The saturation field of a spin-½ Heisenberg strip with three sites, two squares and one octagon per cell

Each cell n ∈ ℤ has spins aₙ, bₙ and cₙ of length ½ (ħ = 1), and

H = H₀ − h Sᶻ_total, with H₀ = Σₙ [aₙ·cₙ + cₙ·aₙ₊₂ − aₙ·aₙ₊₁ − bₙ·cₙ₊₁ − cₙ·bₙ₊₁].

Bracket h_sat, the least h at which the polarized state is a ground state.

Bounds are rounded outwards (lower ones down, upper ones up), but values after ≈ are rounded to the nearest.

The polarized state has ⟨H₀⟩ = 2 × 1/4 − 3 × 1/4 = −0.25 per cell. A magnon (one spin lowered by a step) of momentum k costs an eigenvalue of h + T, where the Hermitian matrix T has

T_aa = −cos k, T_bb = 1, T_cc = 0, T_ab = 0, T_ac = 0.5 (1 + e^(−2ik)), T_bc = −cos k.

With u = cos k, det(h + T) = h³ − uh² + h² − 2u²h − uh + u³ − u². This is h(h² − 3) at k = 0 and (h + 2)(h − 1)(h + 1) at k = π. Over all k, the largest root in h occurs at k = 0. Below it a magnon lowers the energy, so h_sat ≥ h₁ = √3 ≈ 1.73205.

For each spin let ν = ½ − Sᶻ and β = S⁺. Then, summing the quadratic form over sites, H = const + β†(h + T)β + V, with

V = Σₙ [ν(aₙ)ν(cₙ) + ν(cₙ)ν(aₙ₊₂) − ν(aₙ)ν(aₙ₊₁) − ν(bₙ)ν(cₙ₊₁) − ν(cₙ)ν(bₙ₊₁)].

Magnons attract through ν(aₙ)ν(aₙ₊₁), ν(bₙ)ν(cₙ₊₁) and ν(cₙ)ν(bₙ₊₁), so h₁ might not suffice.

From above, H is the sum of the translates of

K = a₂·c₂ + c₁·a₃ − a₂·a₃ − b₁·c₂ − c₁·b₂ − h[(1/2) (aᶻ₂ + aᶻ₃ + bᶻ₁ + bᶻ₂ + cᶻ₁ + cᶻ₂)],

whose polarized state lies below all its states with 1, 2, 3 and 4 magnons beyond h ≈ 1.732051, 1.576, 1.051 and 0.788 respectively (no larger number needs more than the highest of these), so h_sat ≤ 1.73206.

So 1.73205 ≤ h_sat ≤ 1.73206, which is within 0.00001 of h₁.

With coupling g on aₙ·aₙ₊₁ + bₙ·cₙ₊₁ + cₙ·bₙ₊₁, the cluster c₁…a₄ confirms each h₁ as h_sat to 0.00001:

g | h₁ | reached at
−0.25 | (3 + √21)/4 ≈ 1.8956 | k = 0
−0.5 | (1 + √7)/2 ≈ 1.8229 | k = 0
−1.5 | (−1 + √19)/2 ≈ 1.6794 | k = 0
−2 | −1 + √7 ≈ 1.6458 | k = 0
−3 | −2 + √13 ≈ 1.6056 | k = 0